Three lower bounds compared for a particle on the 3-sphere

(a) A particle on the unit 3-sphere has H = −∇² + V with V = 4 cos²θ + cos³θ (ħ²/2m = 1), where θ is the angle from a pole. E₀ is its lowest energy. Bound E₀ by a solvable potential, by a factorization and by Temple's inequality.
(b) As in (a), with V = 4 cos²θ + 2 cos³θ.

Bounds are rounded outwards (lower ones down, upper ones up), and energy variances are rounded up. Gaps, percentages and ratios of misses come from the rounded numbers as printed.

(a) The ground state has no node, so work among functions of θ alone. Here ∇²ψ = ψ″ + 2ψ′ cot θ, with weight sin²θ. With c = cos θ ∈ [−1, 1], V = c³ + 4c².

Without V, level n is n(n + 2). Since
  V = c³ + 4c² = c²(c + 4) ≥ 0
min–max gives E₀ ≥ 0.

For real W(θ), integrating ‖ψ′ + Wψ‖² by parts gives H = A†A + U, with A = d/dθ + W and U = V + div W − W², where div W = W′ + 2W cot θ. As A†A ≥ 0, E₀ ≥ inf U, and a number lies under U if the difference can be written with no negative term. With W = (kc² + bc + a) sin θ, U = k²c⁶ + 2bkc⁵ + (2ak + b² − k²)c⁴ + (2ab − 2bk + 5k + 1)c³ + (a² − 2ak − b² + 4b + 4)c² + (−2ab + 3a − 2k)c − a² − b, and inf U is largest near a = −0.0730, b = −0.873 and k = −0.170. For W = (−7c²/40 − 17c/20 − 3/40) sin θ,
  div W = −7c³/8 − 17c²/5 + c/8 + 17/20 and W² = −49c⁶/1600 − 119c⁵/400 − 1149c⁴/1600 + 17c³/100 + 1189c²/1600 + 51c/400 + 9/1600
  U = 49c⁶/1600 + 119c⁵/400 + 1149c⁴/1600 − 9c³/200 − 229c²/1600 − c/400 + 1351/1600
  U − 5/6 = (c − 1/3)²[(49/1600)(c² + 109c/21 + 5/3)² + (c + 1)(349/43200 − 7c/14400) + 223/64800] + (1/64)(c + 47/675)² + 71/303750 ≥ 0
so E₀ ≥ 5/6 > 0.8333.

Let E₁ be the next level in this sector. Without V, level n is n(n + 2). Since
  V = c³ + 4c² = c²(c + 4) ≥ 0
min–max gives E₁ ≥ 3. If E₁ ≥ ρ, then (H − E₀)(H − ρ) ≥ 0, so a state of mean energy η < ρ and variance σ² gives Temple's bounds η − σ²/(ρ − η) ≤ E₀ ≤ η.

For ψ = 1 − c/10 − 2c²/5, (H − 1)ψ = −2c⁵/5 − 17c⁴/10 + 3c³/5 + 6c²/5 − c/5 − 1/5. Averaging over the normalized measure, ⟨cⁿ⁺²⟩/⟨cⁿ⟩ = (n + 1)/(n + 4) and odd moments vanish, so ⟨c²⟩ = 1/4, ⟨c⁴⟩ = 1/8, ⟨c⁶⟩ = 5/64, ⟨c⁸⟩ = 7/128 and ⟨c¹⁰⟩ = 21/512. Then
  ‖ψ‖² = ⟨4c⁴/25 + 2c³/25 − 79c²/100 − c/5 + 1⟩ = 1/50 − 79/400 + 1 = 329/400
  (ψ, (H − 1)ψ) = ⟨4c⁷/25 + 18c⁶/25 − 47c⁵/100 − 56c⁴/25 + 14c³/25 + 13c²/10 − 9c/50 − 1/5⟩ = 9/160 − 7/25 + 13/40 − 1/5 = −79/800
  ‖(H − 1)ψ‖² = ⟨4c¹⁰/25 + 34c⁹/25 + 241c⁸/100 − 3c⁷ − 89c⁶/25 + 57c⁵/25 + 47c⁴/25 − 18c³/25 − 11c²/25 + 2c/25 + 1/25⟩ = 21/3200 + 1687/12800 − 89/320 + 47/200 − 11/100 + 1/25 = 323/12800
so η = 1 + (−79/800)/(329/400) = 579/658 and σ² = (323/12800)/(329/400) − (79/658)² < 0.0163. Thus E₀ ≥ 579/658 − 0.0163/(3 − 579/658) > 0.8722.

So 0.8722 ≤ E₀ ≤ 0.8800, a gap of 0.89% of the zero-point energy. Numerically (uncertified) E₀ ≈ 0.87913. On the same scale the lower bounds 0.0000, 0.8333 and 0.8722 miss it by 100%, 5.2% and 0.79%, and the upper by 0.099%. Here Temple's inequality comes 0.04583/0.00693 ≈ 6.6 times closer than the factorization.

(b) With c = cos θ ∈ [−1, 1], V = 2c³ + 4c².

Without V, level n is n(n + 2). Since
  V = 2c³ + 4c² = c²(2c + 4) ≥ 0
min–max gives E₀ ≥ 0.

With W = (kc² + bc + a) sin θ, U = k²c⁶ + 2bkc⁵ + (2ak + b² − k²)c⁴ + (2ab − 2bk + 5k + 2)c³ + (a² − 2ak − b² + 4b + 4)c² + (−2ab + 3a − 2k)c − a² − b, and inf U is largest near a = −0.148, b = −0.857 and k = −0.343. For W = (−8c²/25 − 21c/25 − 7/50) sin θ,
  div W = −8c³/5 − 84c²/25 + 11c/50 + 21/25 and W² = −64c⁶/625 − 336c⁵/625 − 433c⁴/625 + 189c³/625 + 1939c²/2500 + 147c/625 + 49/2500
  U = 64c⁶/625 + 336c⁵/625 + 433c⁴/625 + 61c³/625 − 339c²/2500 − 19c/1250 + 2051/2500
  U − 201/250 = (c + 1/2)²[(c − 1/4)²[(c + 1)(64c/625 + 48/125) + 452/9375] + (343/9375)(c − 11/14)²] + (1/250)(1 − c) ≥ 0
so E₀ ≥ 201/250 = 0.804.

Without V, level n is n(n + 2). Since
  V = 2c³ + 4c² = c²(2c + 4) ≥ 0
min–max gives E₁ ≥ 3.

For ψ = 1 − c/6 − c²/3, (H − 1)ψ = −2c⁵/3 − 5c⁴/3 + 4c³/3 + 5c²/3 − c/3 − 1/3. Averaging over the normalized measure, ⟨cⁿ⁺²⟩/⟨cⁿ⟩ = (n + 1)/(n + 4) and odd moments vanish, so ⟨c²⟩ = 1/4, ⟨c⁴⟩ = 1/8, ⟨c⁶⟩ = 5/64, ⟨c⁸⟩ = 7/128 and ⟨c¹⁰⟩ = 21/512. Then
  ‖ψ‖² = ⟨c⁴/9 + c³/9 − 23c²/36 − c/3 + 1⟩ = 1/72 − 23/144 + 1 = 41/48
  (ψ, (H − 1)ψ) = ⟨2c⁷/9 + 2c⁶/3 − 5c⁵/6 − 22c⁴/9 + 7c³/6 + 11c²/6 − 5c/18 − 1/3⟩ = 5/96 − 11/36 + 11/24 − 1/3 = −37/288
  ‖(H − 1)ψ‖² = ⟨4c¹⁰/9 + 20c⁹/9 + c⁸ − 20c⁷/3 − 10c⁶/3 + 6c⁵ + 3c⁴ − 2c³ − c² + 2c/9 + 1/9⟩ = 7/384 + 7/128 − 25/96 + 3/8 − 1/4 + 1/9 = 7/144
so η = 1 + (−37/288)/(41/48) = 209/246 and σ² = (7/144)/(41/48) − (37/246)² < 0.0343. Thus E₀ ≥ 209/246 − 0.0343/(3 − 209/246) > 0.8336.

So 0.8336 ≤ E₀ ≤ 0.8496, a gap of 1.9% of the zero-point energy. Numerically (uncertified) E₀ ≈ 0.84701. On the same scale the lower bounds 0.0000, 0.8040 and 0.8336 miss it by 100%, 5.1% and 1.6%, and the upper by 0.31%. Here Temple's inequality comes 0.04301/0.01341 ≈ 3.2 times closer than the factorization.